Three strictly correlated dipoles in an exponential dot

In the continuous plane, three dipoles have a density ρ ∝ exp(−2r). Pairs at distance d repel with w = 1/d³. V is the least mean repulsion of any plan, a joint distribution of the 3 positions with density ρ.

Bounds on V are rounded outwards (lower ones down, upper ones up), and percentages come from the printed numbers unless stated otherwise.

A first bound uses only ∫r²ρ = 3·1.5 = 4.5. As Σ_{i<j} d² = 3Σ|r_i|² − |Σr_i|², the mean d² of the 3 pairs is at most 1·4.5 = 4.5, and since w is falling and convex in d², V is at least 3 times w at that d²: V ≥ 0.314.

Upper bounds. The mean number N(r) within r is 1, 2 at r = 0.594, 1.14. Cut ρ into 1200 thin annuli of equal weight, deal them into 400 equally likely configurations, optimize each one's angles and rotate it at random. Placing dipoles at N(r) = t, 1 + t, 2 + t for 0 < t < 1 gives V ≤ 1.30685, the zigzag t, 2 − t, 2 + t gives 0.94523, and annealing the deal gives 0.93013 (2 s).

Lower bounds. Suppose w ≥ g = u(r) + u(r′) + Σ_{l≤L} K_l(r, r′) cos lθ at all radii and mutual angles θ, where each kernel K_l is positive semidefinite. Summed over all pairs and self-pairs, its term is a sum of squared multipole moments, which average at least those of ρ (zero for l > 0). So V ≥ 2∫ρu + ½∬ρρK₀ − ½Σ∫ρK_l(r, r). A semidefinite program finds g in 18 radial splines, and interval arithmetic checks it everywhere, lowering it slightly where needed. Gaps to the best plan are relative to its repulsion:
L | unknowns | V ≥ | gap | time | g at r = r′ = 0.84
0 | 171 | 0.73006 | 22% | 7 s | 0.211
1 | 342 | 0.92792 | 0.24% | 8 s | 0.520 + 0.401 cos θ
2 | 513 | 0.92793 | 0.24% | 11 s | 0.520 + 0.401 cos θ
3 | 684 | no gain | 0.24% | 12 s | 0.520 + 0.401 cos θ
Terms of g under 0.0005 in size are left out.

So 0.92793 ≤ V ≤ 0.93013. What follows is uncertified. In the best plan, multipole fluctuations account for 32% of the unrounded gap (l = 0) and 30% (l = 1). The rest is any other l, w − g on the plan's pairs, and discretization.

The bound's derivative approximates the Kantorovich potential v = δV/δρ; a trap −v would balance the repulsion. The last three columns are averages over the best plan, for a dipole at r and for the count within r:
r | N(r) | ρ | v − v(2.2) | outward force | distance to nearest neighbour | count's variance
0.21 | 0.20 | 1.3 | 2.12 | 1.3 | 1.3 | 0.16
0.41 | 0.60 | 0.84 | 1.82 | 1.8 | 1.2 | 0.24
0.55 | 0.90 | 0.64 | 1.56 | 1.9 | 1.1 | 0.09
0.69 | 1.20 | 0.48 | 1.30 | 1.8 | 1.2 | 0.21
0.84 | 1.50 | 0.36 | 1.03 | 1.7 | 1.2 | 0.31
1 | 1.78 | 0.26 | 0.780 | 1.4 | 1.3 | 0.40
1.2 | 2.07 | 0.17 | 0.527 | 1.1 | 1.3 | 0.35
1.5 | 2.40 | 0.095 | 0.269 | 0.65 | 1.5 | 0.24
2.2 | 2.80 | 0.023 | 0 | 0.21 | 2.2 | 0.16

How closely the rounded series for g follow w at r = r′ = 0.84:
θ | w | L = 1 | L = 2 | L = 3
15° | 94.837 | 0.907 | 0.907 | 0.907
30° | 12.164 | 0.867 | 0.867 | 0.867
45° | 3.763 | 0.804 | 0.804 | 0.804
60° | 1.687 | 0.721 | 0.721 | 0.721
75° | 0.935 | 0.624 | 0.624 | 0.624
90° | 0.597 | 0.520 | 0.520 | 0.520
105° | 0.422 | 0.416 | 0.416 | 0.416
120° | 0.325 | 0.320 | 0.320 | 0.320
150° | 0.234 | 0.173 | 0.173 | 0.173
180° | 0.211 | 0.119 | 0.119 | 0.119

Each program's dual is a relaxed pair distribution. In any plan 3 + 2⟨Σ_{i<j} cos lθ⟩ is a mean square, but these distributions need to keep it nonnegative only for l ≤ L:
l | L = 1 | L = 2 | L = 3 | plan
1 | 0.5 | 0.5 | 0.5 | 0.4
2 | 0.7 | 0.7 | 0.6 | 0.6
3 | 5 | 5 | 5 | 5
4 | 4 | 4 | 4 | 5
5 | 2.4 | 2.4 | 2.4 | 0.7
6 | 0.9 | 1.0 | 0.9 | 3

Some of the plan's configurations, as radii and angles from the outermost, with their repulsion before rounding:
1.3 at 0°, 1.3 at 114°, 0.14 at 240°: repulsion 0.870
1.6 at 0°, 0.95 at 108°, 0.27 at 266°: repulsion 0.907
1.0 at 0°, 1.0 at 106°, 0.37 at 233°: repulsion 1.16
2.2 at 0°, 0.68 at 99°, 0.46 at 272°: repulsion 0.850
4.2 at 0°, 0.58 at 92°, 0.55 at 272°: repulsion 0.727